The best shape of cluster for the attractive Hubbard model on the pyrochlore lattice at n = 5/4

Spin-½ electrons move on an infinite three-dimensional lattice with sites A, B, C and D in each cell. Each cell's bonds, with the far end's cell offset in brackets, are A–B, A–C, A–D, B–C, B–D, C–D, B–A(1,0,0), C–A(0,1,0), D–A(0,0,1), B–D(1,0,−1), B–C(1,−1,0), C–D(0,1,−1). Each site has six bonds.

  H = −Σ_bonds t T_ij + Σ_sites U d_i,

with T_ij = Σ_σ (c†_iσ c_jσ + h.c.), n_i = n_i↑ + n_i↓ and d_i = n_i↑ n_i↓. Here t = 1 and U = −1. There are n = 5/4 electrons per site, or 5 per cell, and e is the ground-state energy per site.

Which of these clusters of five sites gives the highest lower bound on e? Sites are named by position, so B100 is site B of cell (1,0,0).
  (a) B001 C001 B010 D010 C100
  (b) A001 B001 C001 A010 D010
  (c) A001 B001 C001 D010 D100
  (d) A010 B010 C010 C100 A110
  (e) A000 B000 C000 D000 A001

Bounds are rounded outwards (lower ones down, upper ones up). Gaps come from the printed numbers.

Averaging a ground state over the lattice's symmetries keeps its energy and gives equivalent terms equal means. All sites are equivalent. So if a cluster operator h has the same total coefficient, for each type of term, as one cell of H − μ Σ n_i, then 4e − 5μ = ⟨h⟩, which is at least the lowest level λ of h over all sectors of particle number and Sᶻ. Each bound has its own best μ, and a cluster's means refer to a mixture of the lowest states of h with the right density. A cell has twelve bonds, so with the sites numbered as listed, equal weights are:
cluster | bonds | shape | weight of a bond | of a site
(a) | 12 24 34 35 | path | 3 | 4/5
(b) | 12 13 23 35 45 | triangle, two dangling sites | 12/5 | 4/5
(c) | 12 13 23 25 34 | triangle, two dangling sites | 12/5 | 4/5
(d) | 12 13 23 24 25 45 | two triangles | 2 | 4/5
(e) | 12 13 14 23 24 34 45 | four triangles, one dangling site | 12/7 | 4/5

Upper bounds come from trial states. Uncorrelated sites, filled at random so as to minimize just the on-site terms, have energy −0.625. A BCS state (on-site pair amplitudes up to 0.24) gives e ≤ −1.9416. Separate rods holding 17/24 of the bonds, in matrix-product states of bond dimension 50, give e ≤ −1.7292. A gap is the distance from a lower bound to −1.9416, relative to the energy −0.625 + 1.9416 = 1.3166 gained over the uncorrelated sites.

Each bound is at its best μ. N lists the particle numbers in one optimal mixture, with uncertified probabilities.
cluster | equal weights | optimized weights | gap | N | seconds
(a) | −4.3179 | −4.1335 | 166% | 6 (0.87), 7 (0.01), 8 (0.12) | 0.2
(b) | −3.4873 | −2.7390 | 61% | 4 (0.06), 5 (0.07), 6 (0.65), 8 (0.22) | 0.3
(c) | −3.7294 | −2.7343 | 60% | 5 (0.043), 6 (0.663), 7 (0.294) | 0.3
(d) | −2.8984 | −2.6988 | 58% | 4 (0.16), 5 (0.05), 6 (0.49), 7 (0.07), 8 (0.16), 9 (0.03), 10 (0.04) | 0.2
(e) | −2.5239 | −2.0280 | 6.6% | 6 (0.84), 7 (0.11), 9 (0.05) | 0.2

Cluster (e) is best either way. Here a cluster with more bonds always gives the better optimized bound. Reweighting helps (c) most, by 0.9951.

The weights of (a), at μ = 2.45, round to
  h = −3.6(T_12 + T_35)/2 − 8.4(T_24 + T_34)/2 + 0.29(d_1 + d_5)/2 − 2.33(d_2 + d_3)/2 − 1.96 d_4 − 2.33(n_1 + n_5)/2 − 4.57(n_2 + n_3)/2 − 2.9 n_4.
With 0, 1, 2, … electrons the lowest levels are about 0.00, −8.75, −18.15, −21.94, −26.01, −27.42, −28.784, −28.784, −28.784, −25.98, −23.60. The proved minimum gives e ≥ [−28.7841 + 2.45 × 5]/4 ≥ −4.1336. A separate certificate, not shown, has less rounded coefficients, and its own minimum over all particle numbers gives −4.1335.

The weights of (d), at μ = 2.26, round to
  h = −8.32(T_12 + T_23 + T_24 + T_25)/4 − 3.68(T_13 + T_45)/2 − 4 d_2 − 7.35(n_1 + n_3 + n_4 + n_5)/4 − 1.69 n_2.
The levels are about 0.00, −6.96, −14.75, −18.42, −22.102, −22.100, −22.097, −22.095, −22.092, −22.083, −22.080. The proved minimum gives e ≥ [−22.1024 + 2.26 × 5]/4 = −2.7006. A separate certificate with less rounded coefficients gives −2.6988.

For (e), at μ = 1.36, h is the sum over rows of the coefficient times the average of the operators.
operators | equal share | mean at equal shares (uncertified) | optimized coefficient, rounded
T_ij, total −12:
  T_12, T_13, T_23 | 3/7 | 0.39 | −5.54
  T_14, T_24, T_34 | 3/7 | 0.69 | −6.35
  T_45 | 1/7 | 1.52 | −0.11
d_i, total −4:
  d_1, d_2, d_3 | 3/5 | 0.55 | −0.61
  d_4 | 1/5 | 0.16 | −3.43
  d_5 | 1/5 | 0.60 | 0.04
n_i, total −5.44:
  n_1, n_2, n_3 | 3/5 | 1.32 | −5.15
  n_4 | 1/5 | 0.76 | −0.27
  n_5 | 1/5 | 1.53 | −0.02
The levels are about 0.00, −7.32, −14.880, −14.910, −14.915, −14.914, −14.913, −14.913, −14.908, −14.909, −14.880. The proved minimum gives e ≥ [−14.9150 + 1.36 × 5]/4 ≥ −2.0288. A separate certificate with less rounded coefficients gives −2.0280. Equal weights let ⟨T_45⟩ exceed ⟨T_12⟩ by 1.13, and the optimum brings both to about 0.50.

The gap 0.0864 of (e) splits among the terms of H by the difference of their uncertified means:
term | coefficient per site | mean in the bound | in the best trial state | part of the gap
T_ij | −3 | 0.4986 | 0.4970 | 0.0048
d_i | −1 | 0.5321 | 0.4505 | 0.0816

Two shapes can share H, each adding its own λ. Pairing (e) with (a), (b), (c) or (d) gains nothing at this precision.

Result: −2.0280 ≤ e ≤ −1.9416, a gap of 6.6%. The lower bound comes from the separate certificate for cluster (e).

With U tripled, the optimized bounds become (a) −4.9589, (b) −3.7431, (c) −3.7252, (d) −3.6551 and (e) −3.1068, so the lead is unchanged.